Density-matrix bounds for HNP⁺ as the N–H bond stretches, (8e, 8o)

The model geometry is linear, with these bond lengths in Å: P–N 1.46; N–H 1.02. From there N–H is set to r = 0.9, 1.02, 1.2, 1.5, 1.7, 2 and 2.6 Å, the pieces moving rigidly. At each point H is the Coulomb Hamiltonian of 8 electrons in the 8 natural orbitals of a ¹A₁ CASSCF/cc-pVDZ solution, with 7 inner orbitals (5 a₁, 1 b₁, 1 b₂) kept full. This finite model is defined by its integrals in double precision, and its lower bounds say nothing about the continuum.

Orbitals at 1.02 Å (C2v labels; main atomic weights):
1 (a₁): σ(P–N, N–H); N 2s 64%, P 3p 18%
2 (a₁): σ(P–N, N–H); N 2p 64%, P 3p 17%
3 (b₁), 4 (b₂): π(P–N); N 2p 66%, P 3p 33%
5 (b₁), 6 (b₂): π*(P–N); P 3p 58%, N 2p 33%
7 (a₁): σ*(P–N, N–H); P 3p 38%, N 2s 30%, non-valence 10%
8 (a₁): σ*(P–N, N–H); H 1s 50%, N 2p 29%

E(r) is H's lowest singlet eigenvalue, in millihartree (mEh) from −395.462 hartree. The correlation energy will mean its depth below the restricted Hartree–Fock solution of H that is reached from Φ, the closed-shell determinant of these orbitals with most weight in that state. How do the lower bounds hold up along this path, and do MP2 or coupled cluster fall below them?

Energy bounds are rounded outwards (lower ones down, upper ones up), and MP2, CCSD and CCSD(T) energies towards E. The bounds' gaps, and the percentages that follow, come from the printed numbers.

⟨H⟩ is linear in the one- and two-electron density matrices (the moments), so its minimum under conditions that every state obeys is a lower bound, here certified in interval arithmetic. The minimizing moments are called the optimum. With annihilators a, occupations n = a†a and their total N, ⟨B†B⟩ ≥ 0 for any linear combination B of monomials aa (D), a†a† (Q) or a†a (G). For aaa (T1) or a†aa (T2), the three-electron terms cancel in ⟨B†B + BB†⟩ ≥ 0. The moments are spin-invariant, and obey the sum rules ⟨X(N − 8)⟩ = ⟨XS_z⟩ = 0 for X = 1 or a†a.

Full CI gives the trial state Ψ (¹A₁), which is numerically exact, so the gaps below are the lower bounds' own slack.
r | natural occupations | weight of Φ | correlation energy | E ≤
0.9 Å | 1.98 1.98 1.94 1.94 0.06 0.06 0.02 0.01 | 0.92 | 144 | −130.987
1.02 Å | 1.98 1.98 1.94 1.94 0.06 0.06 0.02 0.02 | 0.92 | 149 | −148.613
1.2 Å | 1.98 1.97 1.94 1.94 0.06 0.06 0.03 0.02 | 0.91 | 156 | −132.750
1.5 Å | 1.98 1.94 1.93 1.93 0.07 0.07 0.06 0.02 | 0.90 | 167 | −74.860
1.7 Å | 1.98 1.93 1.93 1.92 0.08 0.07 0.07 0.02 | 0.89 | 174 | −36.617
2 Å | 1.98 1.93 1.93 1.88 0.12 0.07 0.07 0.02 | 0.86 | 182 | 10.697
2.6 Å | 1.98 1.92 1.92 1.69 0.31 0.08 0.08 0.02 | 0.77 | 201 | 68.452

Lower bounds, with each gap as a share of the correlation energy:
r | DQ | DQG | DQG+T1 | DQG+T1+T2
0.9 Å | −975 (586%) | −145.45 (10%) | −136.43 (3.8%) | −131.879 (0.62%)
1.02 Å | −1050 (605%) | −164.47 (11%) | −154.33 (3.8%) | −149.555 (0.63%)
1.2 Å | −1114 (629%) | −150.30 (11%) | −138.97 (4.0%) | −133.786 (0.66%)
1.5 Å | −1165 (653%) | −94.51 (12%) | −82.01 (4.3%) | −76.088 (0.74%)
1.7 Å | −1219 (680%) | −57.5 (12%) | −44.38 (4.5%) | −37.979 (0.78%)
2 Å | −1272 (705%) | −11.9 (12%) | 2.08 (4.7%) | 9.155 (0.85%)
2.6 Å | −1317 (689%) | 41.7 (13%) | 57.91 (5.2%) | 66.612 (0.92%)
mean seconds | 0.06 | 0.1 | 0.3 | 1.8

Next is the DQG optimum, uncertified. An eigenvalue is the least value of a condition's mean square over B with coefficients of norm 1 (– if above −10⁻⁵).
r | DQG gap | largest difference from Ψ's occupations | T1 eigenvalue | T2 eigenvalue | gap closed by T1
0.9 Å | 14.463 | 0.0081 | −0.0069 | −0.0091 | 62%
1.02 Å | 15.857 | 0.0088 | −0.0077 | −0.010 | 64%
1.2 Å | 17.55 | 0.0099 | −0.0089 | −0.012 | 65%
1.5 Å | 19.65 | 0.012 | −0.011 | −0.015 | 64%
1.7 Å | 20.883 | 0.013 | −0.012 | −0.017 | 63%
2 Å | 22.597 | 0.018 | −0.014 | −0.019 | 62%
2.6 Å | 26.752 | 0.068 | −0.021 | −0.023 | 61%

At 1.02 Å, Ψ has the leading weights |22220000⟩ 0.921, |22111100⟩ 0.018, |22022000⟩ 0.015 (digits are occupations of that point's natural orbitals, in order). The DQG optimum violates T1, for example on orbitals 2 [σ(P–N, N–H)] and 7, 8 [σ*(P–N, N–H)]. For B = a₈↑a₇↑a₂↑ (braces are anticommutators), {B†, B} = n₂↑n₇↑n₈↑ + (1−n₂↑)(1−n₇↑)(1−n₈↑) = 1 − n₂↑ − n₇↑ − n₈↑ + n₂↑n₇↑ + n₂↑n₈↑ + n₇↑n₈↑ has the mean 0.0005 in Ψ, but −0.0018 in that optimum. Alone, this inequality gives E ≥ −164.12, closing 2.2% of the gap.

That optimum also violates T2, for example on orbitals 1, 2 [σ(P–N, N–H)] and 7, 8 [σ*(P–N, N–H)]. Take B₁ = a†₁↓a₇↑a₂↓ and B₂ = a†₁↓a₈↓a₁↑.
rounded mean of | Ψ | DQG
{B₁†, B₁} = (1−n₁↓)n₂↓n₇↑ + n₁↓(1−n₂↓)(1−n₇↑) = n₁↓ − n₁↓n₂↓ − n₁↓n₇↑ + n₂↓n₇↑ | 0.0113 | 0.0063
{B₂†, B₂} = n₁↑(1−n₁↓)n₈↓ + (1−n₁↑)n₁↓(1−n₈↓) | 0.0064 | 0.0010
{B₁†, B₂} = [(1−n₁↓) + n₁↓]a†₂↓a†₇↑a₈↓a₁↑ = a†₂↓a†₇↑a₈↓a₁↑ | −0.0036 | −0.0047
In the last column the cross term's size exceeds the Cauchy–Schwarz limit √(0.0063×0.0010) = 0.0025. For B = B₁ + 2B₂, ⟨B†B + BB†⟩ = 0.0063 + 4×0.0010 − 4×0.0047 = −0.0085, against 0.0225 in Ψ. Alone, this 2×2 block gives E ≥ −164.35, closing 0.8% of the gap.

At 2.6 Å, where the DQG gap is largest in mEh, Ψ has the leading weights |22220000⟩ 0.769, |22202000⟩ 0.131, |21120110⟩ 0.016. The DQG optimum violates T1, for example on orbitals 4 [σ(N–H)] and 5 [σ*(N–H)]. Take B₁ = a₅↑a₄↓a₄↑ and B₂ = a₅↓a₅↑a₄↑.
rounded mean of | Ψ | DQG
{B₁†, B₁} = n₄↑n₄↓n₅↑ + (1−n₄↑)(1−n₄↓)(1−n₅↑) = 1 − n₄↑ − n₄↓ − n₅↑ + n₄↑n₄↓ + n₄↑n₅↑ + n₄↓n₅↑ | 0.002 | 0.023
{B₂†, B₂} = n₄↑n₅↑n₅↓ + (1−n₄↑)(1−n₅↑)(1−n₅↓) | 0.003 | −0.002
{B₁†, B₂} = −[n₄↑n₅↑ − (1−n₄↑)(1−n₅↑)]a†₄↓a₅↓ = (1 − n₄↑ − n₅↑)a†₄↓a₅↓ | −0.002 | −0.014
The last column's −0.002 for B₂ is already impossible, and the cross term makes it worse. For B = B₁ + 2B₂, ⟨B†B + BB†⟩ = 0.023 − 4×0.002 − 4×0.014 = −0.041, against 0.006 in Ψ. Alone, this 2×2 block gives E ≥ 42.6, closing 3.4% of the gap.

That optimum also violates T2, for example on orbitals 3 [π(P–N)] and 6, 7 [π*(P–N)]. Take B₁ = a†₆↓a₇↑a₃↓ and B₂ = a†₆↑a₇↑a₃↑.
rounded mean of | Ψ | DQG
{B₁†, B₁} = n₃↓(1−n₆↓)n₇↑ + (1−n₃↓)n₆↓(1−n₇↑) = n₆↓ − n₃↓n₆↓ + n₃↓n₇↑ − n₆↓n₇↑ | 0.012 | 0.002
{B₂†, B₂} = n₃↑(1−n₆↑)n₇↑ + (1−n₃↑)n₆↑(1−n₇↑) | 0.007 | −0.001
{B₁†, B₂} = −[n₇↑ + (1−n₇↑)]a†₃↓a†₆↑a₆↓a₃↑ = −a†₃↓a†₆↑a₆↓a₃↑ | −0.003 | −0.007
The last column's −0.001 for B₂ is already impossible, and the cross term makes it worse. For B = B₁ + B₂, ⟨B†B + BB†⟩ = 0.002 − 0.001 − 2×0.007 = −0.013, against 0.013 in Ψ. Alone, this 2×2 block gives E ≥ 42.1, closing 1.5% of the gap.

MP2, CCSD (iterated from the CISD amplitudes) and CCSD(T) are floating-point values for the same H, on the restricted Hartree–Fock solution that Φ relaxes to. A value below a lower bound is marked with the first rung that shows it. A ? means that the printed bounds do not decide. Unmarked values lie above E.
r | HOMO–LUMO gap (hartree) | MP2 | CCSD | CCSD(T)
0.9 Å | 0.76 | −131.133 ? | −129.05 | −129.32
1.02 Å | 0.76 | −148.526 | −146.6 | −146.88
1.2 Å | 0.76 | −132.39 | −130.6 | −130.86
1.5 Å | 0.74 | −74.06 | −72.1 | −72.7
1.7 Å | 0.63 | −35.37 | −33.3 | −34.3
2 Å | 0.50 | 13.6 | 15.1 | 13.1
2.6 Å | 0.31 | 87.6 | 77.9 | 64.4 < DQG+T1+T2
CCSD(T) is below this H's exact energy at 2.6 Å, by at least 66.612 − 64.4 = 2.212 mEh (1.1% of the correlation energy).

One point's lower bound and another's upper bound enclose E(2.6 Å) − E(1.02 Å), which the trial energies put at 217.065.
conditions | at least | at most | width over that
DQG | 41.7 − (−148.613) = 190.313 | 68.452 − (−164.47) = 232.922 | 20%
DQG+T1 | 57.91 − (−148.613) = 206.523 | 68.452 − (−154.33) = 222.782 | 7.5%
DQG+T1+T2 | 66.612 − (−148.613) = 215.225 | 68.452 − (−149.555) = 218.007 | 1.3%
DQG+T1 proves that 1.02 Å is the lowest of these points in this orbital space, whereas DQG cannot rule out 1.2 Å.